Inner projections for two anyons with statistics parameter 1/4 in a trap, with inverse-quartic repulsion

Two anyons in a plane gain the phase exp(iπα), α = 1/4, on exchange, and their wavefunction vanishes at contact. They have H = ½(p₁² + p₂² + r₁² + r₂²) + V in oscillator units, with V = 20/r⁴ at distance r. E is the lowest level with relative angular momentum α and an unexcited centre of mass.

Bounds are rounded outwards (lower ones down, upper ones up). Gaps come from the printed numbers.

Write the state as f(r) times the free r^(1/4) exp(−r²/4). On f, H = 9/4 + K + V, and means ⟨…⟩ have the weight r^(3/2) exp(−r²/2). Here Krᵏ = k rᵏ − k(k + 1/2) rᵏ⁻², so Kr = −(3/2)/r + r and Kr² = −5 + 2r². Its levels are 0, 2, 4, 6, … ⟨Krᵏ⟩ = 0 and ⟨r⟩ = μ = √2 Γ(7/4)/Γ(5/4) ≈ 1.433966 give ⟨r⁻¹⟩ = (2/3)μ, ⟨r²⟩ = 5/2, ⟨r³⟩ = (7/2)μ, ⟨r⁴⟩ = 45/4, ⟨r⁵⟩ = (77/4)μ, ⟨r⁶⟩ = 585/8, ⟨r⁷⟩ = (1155/8)μ and ⟨r⁸⟩ = 9945/16.

Schwarz's inequality gives V ≥ |g⟩⟨g|/⟨g²/V⟩ for any g. Choosing g = (K − ε)f makes this weaker repulsion solvable: it lifts as many of K's levels above ε as the quadratic form G = ⟨fg⟩ + ⟨g²/V⟩ has negative directions. Try f = 1, with Kf = 0 and 1/V = r⁴/20:
⟨r⁴f²⟩ = ⟨r⁴⟩ = 45/4.
So G = (9/16)ε² − ε, negative from 0 to 1.778. Hence E − 9/4 ≥ 1.777.

At ε = 2.012, two levels must be lifted:
f = 1 − 0.39r − 0.017r²
g = 0.585/r − 1.927 + 0.39468r + 0.000204r²
⟨fg⟩ ≈ −0.3031
⟨g²/V⟩ ≈ 0.2948;
f = 1 − 6.6r + 5.9r²
g = 9.9/r − 31.512 + 6.6792r − 0.0708r²
⟨fg⟩ ≈ ⟨9.9/r − 96.852 + 273.068r − 230.074r² + 39.8746r³ − 0.41772r⁴⟩ ≈ −75.576
⟨g²/V⟩ ≈ ⟨4.9005r² − 31.1969r³ + 56.2627r⁴ − 21.1176r⁵ + 2.45369r⁶ − 0.0472887r⁷ + 0.000250632r⁸⟩ ≈ 75.498.
G ≈ [[−0.0083, 9.67×10⁻⁵], [9.67×10⁻⁵, −0.078]] is negative definite, so E − 9/4 ≥ 2.012. Bazley's projection on 1, 2, 4, 8 and 16 of K's eigenfunctions gives 1.777, 1.943, 1.976, 2.0154 and 2.02321.

Building f from the first n of 1, r, r², …, with Rayleigh–Ritz in r, r², r³, …, encloses E − 9/4. Gaps are relative to V's shift of this level, about 2.02.
n | lower | upper | gap | time
2 | 1.78 | 2.43 | 32% | 9 ms
3 | 2.012 | 2.061 | 2.4% | 10 ms
4 | 2.013 | 2.030 | 0.84% | 10 ms
6 | 2.0205 | 2.0266 | 0.30% | 20 ms
8 | 2.02315 | 2.02360 | 0.022% | 30 ms
12 | 2.023346 | 2.023413 | 0.0033% | 70 ms
16 | 2.0233721 | 2.0233819 | 0.00049% | 0.11 s
24 | 2.02337712 | 2.02337736 | 1.2×10⁻⁵% | 0.24 s
So 4.27337712 ≤ E ≤ 4.27337736.